Seven quantum particles joined as a tree with two leaves: bounds from springs

Seven distinguishable particles of mass 1 move in the three-dimensional continuum at zero total momentum. They are bonded along 12, 17, 23, 34, 45, 56, and H = Σpᵢ²/2mᵢ + Σ_bonds v(r), with ħ = 1. Bound the ground-state energy E for v = −1/r and v = r.

Bounds are rounded outwards (lower ones down, upper ones up), and the constants in their formulas in the safe direction. Percentages come from the printed numbers.

If the kinetic energy is at least Σap², with each p conjugate to its bond, then E is at least the sum of the lowest levels e(a) of ap² + v. The naive split divides each particle's 1/2m equally among its bonds. Any springs kr²/2 on the bonds give a split that wastes nothing: if their ground state has ⟨r²⟩ = (3/2)D on a bond, then a = kD²/2 and p = Σₗ⟨rₗ·r⟩pₗ/⟨r²⟩ (optimized Hall–Post). In the tables D, a and e are rounded down in turn, and sums count each bond of a row. For k = 1 the normal modes' z = ω² solve (z³ − 5z² + 6z − 1)(z³ − 7z² + 14z − 7) = 0, and are 0.198, 0.753, 1.55, 2.45, 3.25, 3.80, so Σω = ΣD ≈ 7.875.
bonds | naive a | D | a
12, 45 | 1/4 + 1/4 = 1/2 | 1.29443 | 0.83777
17, 56 | 1/4 + 1/2 = 3/4 | 1.35834 | 0.92254
23, 34 | 1/4 + 1/4 = 1/2 | 1.28483 | 0.82539

For v = −1/r, scaling gives e(a) = −0.25/a. The best springs obey k ∝ 1/D^(3/2), solved by iteration (0.06 s) and rounded.
bond | naive e | e at k = 1 | tuned k | D | a | e
12 (×2) | −0.5000 | −0.2985 | 0.95 | 1.3329 | 0.8438 | −0.2963
17 (×2) | −0.3334 | −0.2710 | 0.75 | 1.5591 | 0.9115 | −0.2743
23 (×2) | −0.5000 | −0.3029 | 1 | 1.2876 | 0.8289 | −0.3017
Summing over bonds gives E ≥ −2.6668 (naive), −1.7448 (k = 1) and −1.7446 (tuned k). Parabolas α + 0.0193 kr²/2 that touch v lie above it, so envelope theory gives Σα + (3/2)Σω ≤ −2.3269 + 11.1700 × √0.0193, and E ≤ −0.7751. A Gaussian with variances sD has ⟨H⟩ ≤ 2.7925/s − 4.0664/√s, so E ≤ −1.4803 at s = 1.89. Write it as exp(−ρ²/4s). Any function of this hyperradius ρ sees at most −0.62056∇² − 16.521/ρ in 18 dimensions, the operator that reproduces those terms, so E ≤ −1.5219. On a tree, a product of two-body ground states has no cross terms, so E ≤ 6 e(1) ≤ −1.5000.
Thus −1.7446 ≤ E ≤ −1.5219. Relative to the best upper bound, the three splits fall short by 75%, 15% and 15%, and the envelope misses by 49%. Tuning the springs closes under 1% of the gap left at k = 1.

For v = r, scaling gives e(a) ≥ 2.3381 a^(1/3). The best springs obey k ∝ 1/√D, solved by iteration (0.07 s) and rounded.
bond | naive e | e at k = 1 | tuned k | D | a | e
12 (×2) | 1.855 | 2.20413 | 0.99 | 1.30147 | 0.83844 | 2.20472
17 (×2) | 2.124 | 2.27610 | 0.96 | 1.38531 | 0.92116 | 2.27496
23 (×2) | 1.855 | 2.19322 | 1 | 1.28534 | 0.82604 | 2.19379
Summing over bonds gives E ≥ 11.668 (naive), 13.34690 (k = 1) and 13.34694 (tuned k). Parabolas α + 0.648 kr²/2 that touch v lie above it, so envelope theory gives Σα + (3/2)Σω ≤ 4.710 + 11.712 × √0.648, and E ≤ 14.138. A Gaussian with variances sD has ⟨H⟩ ≤ 2.9278/s + 11.016 √s, so E ≤ 13.386 at s = 0.656. Functions of its hyperradius see at most −0.65063∇² + 2.6328 ρ in 18 dimensions, so E ≤ 13.378. On a tree, a product of two-body ground states has no cross terms, so E ≤ 6 e(1) ≤ 14.029, as e(1) ≤ 2.33811.
Thus 13.34694 ≤ E ≤ 13.378. Relative to the best upper bound, the three splits fall short by 13%, 0.23% and 0.23%, and the envelope misses by 5.7%. Tuning the springs closes under 1% of the gap left at k = 1.